Ground-state energy of a 3:2 mixture of parallel dipoles with Z = 1 and 13 in 2 dimensions

Classical parallel dipoles of the species P and Q, with moments Z = 1 and 13, fill a plane in the proportions 3:2. The pair energy is Z_i Z_j/r³. The dipoles are normal to the plane, and there is one per unit area on average. Bound E₀, the infimum of the energy per formula unit P₃Q₂ over all periodic arrangements, with any cell.

Bounds are rounded outwards (lower ones down, upper ones up). Gaps and other differences come from the printed bounds.

Write 1/r³ = (2/√π) ∫ √τ exp(−τr²) dτ. Each Gaussian is nonnegative and so is its transform, so it contributes at least the larger of 0 and ½[(841/5)π/τ − 341], from the mean density and ΣZ² = 341. They cross at τ = (841/1705)π. Integrating gives Onsager's smearing bound, E₀ ≥ (4π/3) × 341 × (841/1705)^(3/2) ≥ 494.8.

A crystal with the energy ε per particle at density 1 has ερ^(3/2) at density ρ. Coexisting crystals at equal pressure then have the mean energy ⟨ε^(2/5)⟩^(5/2), so the table gives ε^(2/5). It has the pure crystals and the best compounds tried (overall or for this composition), whose free parameters are tuned within a range.
formula | structure type | if unmixed | change | value, at most
P | triangular | – | – | 1.816362
Q | triangular | – | – | 14.136993
PQ | checkerboard | 7.976678 | −0.11 | 7.868967
P₂Q | double rows (b/a = 2.19) | 5.923239 | −0.12 | 5.798436
P₂Q | centred honeycomb | 5.923239 | −0.12 | 5.802157
P₃Q | centred kagome | 4.896520 | −0.072 | 4.824824
P₄Q | squares in squares | 4.280488 | −0.12 | 4.162698
P₆Q | triangles in triangles | 3.576452 | −0.10 | 3.472217
The lowest combination with the right composition is PQ + P₂Q, with E ≤ 565.21. Here PQ is p4mm with a = 1.541, P at (0, 0), Q at (1/2, 1/2). Here P₂Q is c2mm with a = 1.550 and b/a = 2.185, P at (0, 0.296), Q at (0, 0).

More generally, replace each pair energy by a smooth h_ij(r) that is no larger. If the matrix of Fourier transforms ĥ_ij(k) is positive semidefinite, the sum of h over all pairs and self-pairs is a sum of squares over k, so keeping k = 0 alone gives E₀ ≥ [Σ n_i n_j ĥ_ij(0)/5 − Σ n_i h_ii(0)]/2, where n = 3, 2. A semidefinite program takes h_ij as a Gaussian-smoothed pair energy plus a polynomial in r² times a Gaussian, and interval arithmetic verifies it. Its dual is the relaxed optimum, a set of neighbour shells (uncertified, and counted only above 0.02 neighbours) that no crystal need have. The table has the nearest shell of each kind of pair. Gaps are relative to the size of the upper bound.
method | P around P | Q around P | Q around Q | lower bound | gap | seconds (per Gaussian width)
Gaussians | – | – | – | 494.8 | 12% | –
degree 3 | 0.79 at 0.67 | 3.56 at 1.07 | 44.2 at 1.97 | 559.48 | 1.0% | 0.2
degree 7 | 0.66 at 0.74 | 3.53 at 1.06 | 3.8 at 1.58 | 563.67 | 0.27% | 0.3
degree 15 | 0.58 at 0.72 | 3.52 at 1.06 | 3.67 at 1.58 | 563.85 | 0.24% | 0.6
degree 25 | 0.58 at 0.72 | 3.51 at 1.06 | 3.67 at 1.58 | 563.86 | 0.24% | 1.7
So 563.86 ≤ E₀ ≤ 565.21. For comparison, PQ has 4 P around P at 1.54, 4 Q around P at 1.09 and 4 Q around Q at 1.54; P₂Q has 2 P around P at 0.84, 1 Q around P at 1.00 and 2 Q around Q at 1.55.

Do the species mix? For one species with Z = 1 at density 1, the same method proves an energy ε of at least 4.4463725 per particle. By scaling, a fully separated state, whatever its crystals, has E ≥ 5[Σ n (Z²ε)^(2/5)/5]^(5/2) ≥ 590.69, and the pure crystals above give E ≤ 590.70. The combination above is lower, so mixing saves between 25.48 and 26.84 per formula unit.